Width of the second band of the optical superlattice −2.5 cos 6x − 1.5 cos 10x

An atom on the infinite line has H = −d²/dx² + V with V = −2.5 cos 6x − 1.5 cos 10x, of period π, in recoil units. Bound the width of band 2, counting the lowest as 1.

Bounds are rounded outwards (lower ones down, upper ones up). Percentages, and bounds on the width for this V, come from the printed numbers.

V is even, so by Floquet theory gap n lies between the levels aₙ and bₙ that grow out of cos nx and sin nx. Band 2 runs from max(a₁, b₁) to min(a₂, b₂), and bounding all four as below shows that these are b₁ and a₂. Adding the amplitudes gives V ≥ v = −4.

b₁ is the lowest level among sin x, sin 3x, sin 5x, …, where
V sin x = 1.25 sin 5x − 1.25 sin 7x + 0.75 sin 9x − 0.75 sin 11x
V sin 3x = 1.25 sin 3x + 0.75 sin 7x − 1.25 sin 9x − 0.75 sin 13x
V sin 5x = 1.25 sin x + 0.75 sin 5x − 1.25 sin 11x − 0.75 sin 15x
Twice the mean of f(H − E)g, for f and g up to sin 5x, is the matrix

  [1 − E, 0, 1.25]
  [0, 10.25 − E, 0]
  [1.25, 0, 25.75 − E]

At E = 0.94 its pivots in Gaussian elimination (exact in sign) are 0.0600, 9.31 and −1.23. As one is negative, min–max gives b₁ < 0.94. On the omitted waves H − E ≥ q² + v − E, where q ≥ 7 is the wave number. So the Schur complement is at least the matrix minus Σ uuᵀ/(q² + v − E), with u each wave's column of couplings. For the lower bound take E = 0.89:

omitted | u | denominator
sin 7x | (−1.25, 0.75, 0) | 49 − 4 − 0.89 = 44.11
sin 9x | (0.75, −1.25, 0) | 81 − 4 − 0.89 = 76.11
sin 11x | (−0.75, 0, −1.25) | 121 − 4 − 0.89 = 116.11
sin 13x | (0, −0.75, 0) | 169 − 4 − 0.89 = 164.11
sin 15x | (0, 0, −0.75) | 225 − 4 − 0.89 = 220.11

The entries that change are
(1, 1): 0.11 − 1.5625/44.11 − 0.5625/76.11 − 0.5625/116.11 ≈ 0.062342
(1, 2): 0 + 0.9375/44.11 + 0.9375/76.11 ≈ 0.033571
(1, 3): 1.25 − 0.9375/116.11 ≈ 1.241926
(2, 2): 9.36 − 0.5625/44.11 − 1.5625/76.11 − 0.5625/164.11 ≈ 9.323291
(3, 3): 24.86 − 1.5625/116.11 − 0.5625/220.11 ≈ 24.843987

The pivots become 0.0623, 9.31 and 0.0553. As none is negative, b₁ ≥ 0.89.

a₂ is the second level among 1, cos 2x, cos 4x, …, where
V × 1 = −2.5 cos 6x − 1.5 cos 10x
V cos 2x = −1.25 cos 4x − 2 cos 8x − 0.75 cos 12x
V cos 4x = −1.25 cos 2x − 0.75 cos 6x − 1.25 cos 10x − 0.75 cos 14x
Up to cos 4x the matrix is

  [−2E, 0, 0]
  [0, 4 − E, −1.25]
  [0, −1.25, 16 − E]

At E = 3.88 its pivots are −7.76, 0.120 and −0.901. As two are negative, a₂ < 3.88. For the lower bound take E = 3.79:

omitted | u | denominator
cos 6x | (−2.5, 0, −0.75) | 36 − 4 − 3.79 = 28.21
cos 8x | (0, −2, 0) | 64 − 4 − 3.79 = 56.21
cos 10x | (−1.5, 0, −1.25) | 100 − 4 − 3.79 = 92.21
cos 12x | (0, −0.75, 0) | 144 − 4 − 3.79 = 136.21
cos 14x | (0, 0, −0.75) | 196 − 4 − 3.79 = 188.21

The entries that change are
(1, 1): −7.58 − 6.25/28.21 − 2.25/92.21 ≈ −7.82595
(1, 3): 0 − 1.875/28.21 − 1.875/92.21 ≈ −0.08680
(2, 2): 0.21 − 4/56.21 − 0.5625/136.21 ≈ 0.13471
(3, 3): 12.21 − 0.5625/28.21 − 1.5625/92.21 − 0.5625/188.21 ≈ 12.17013

The pivots become −7.83, 0.135 and 0.572. As only one is negative, a₂ ≥ 3.79.

So 2.85 ≤ a₂ − b₁ ≤ 2.99. With other numbers of waves in each sector:

waves | b₁ | a₂ | uncertainty/width | time
2 | [0.87, 1.01] | [3.73, 4.01] | 14% | 3 ms
3 | [0.890, 0.938] | [3.796, 3.872] | 4.3% | 2 ms
4 | [0.893, 0.905] | [3.796, 3.871] | 3.0% | 2 ms
5 | [0.8934, 0.8976] | [3.8008, 3.8053] | 0.30% | 2 ms
6 | [0.893580, 0.893600] | [3.8008, 3.8051] | 0.15% | 2 ms
7 | [0.893580, 0.893595] | [3.801000, 3.801078] | 0.0032% | 2 ms
8 | [0.8935805, 0.8935833] | [3.8010016, 3.8010049] | 0.00021% | 2 ms

The width therefore lies in [2.9074183, 2.9074244], about 97% of the free value 4 − 1. Against a₂ ≈ 3.80100, the upper bound from three waves, 3.87118, is 0.07018 too high and the lower one, 3.79625, is 0.00475 too low. Using the smallest denominator throughout would leave it 0.09039 too low. Aronszajn's projection of V − v on the same waves leaves it 0.00317 too low.

A band's Wannier function is centred on x = 0 if its two edges have the same parity, and on π/2 otherwise (Kohn, Zak). Certified with up to 24 waves, and rounded outwards:

band | bottom | top | centre
1 | a₀ ≥ −0.09801 | a₁ ≤ 0.88790 | 0
2 | b₁ ≥ 0.89358 | a₂ ≤ 3.80101 | π/2
3 | b₂ ≥ 3.86267 | a₃ ≤ 7.71154 | π/2
4 | b₃ ≥ 10.21025 | a₄ ≤ 16.07894 | π/2

Changing one amplitude:

amplitude of cos 10x | width of band 2
1.5 | [2.90, 2.91]
0 | [2.94, 2.95]
−0.75 | [2.92, 2.93]
−1.5 | [2.90, 2.91]
−3 | [2.86, 2.87]
−4.5 | [2.82, 2.83]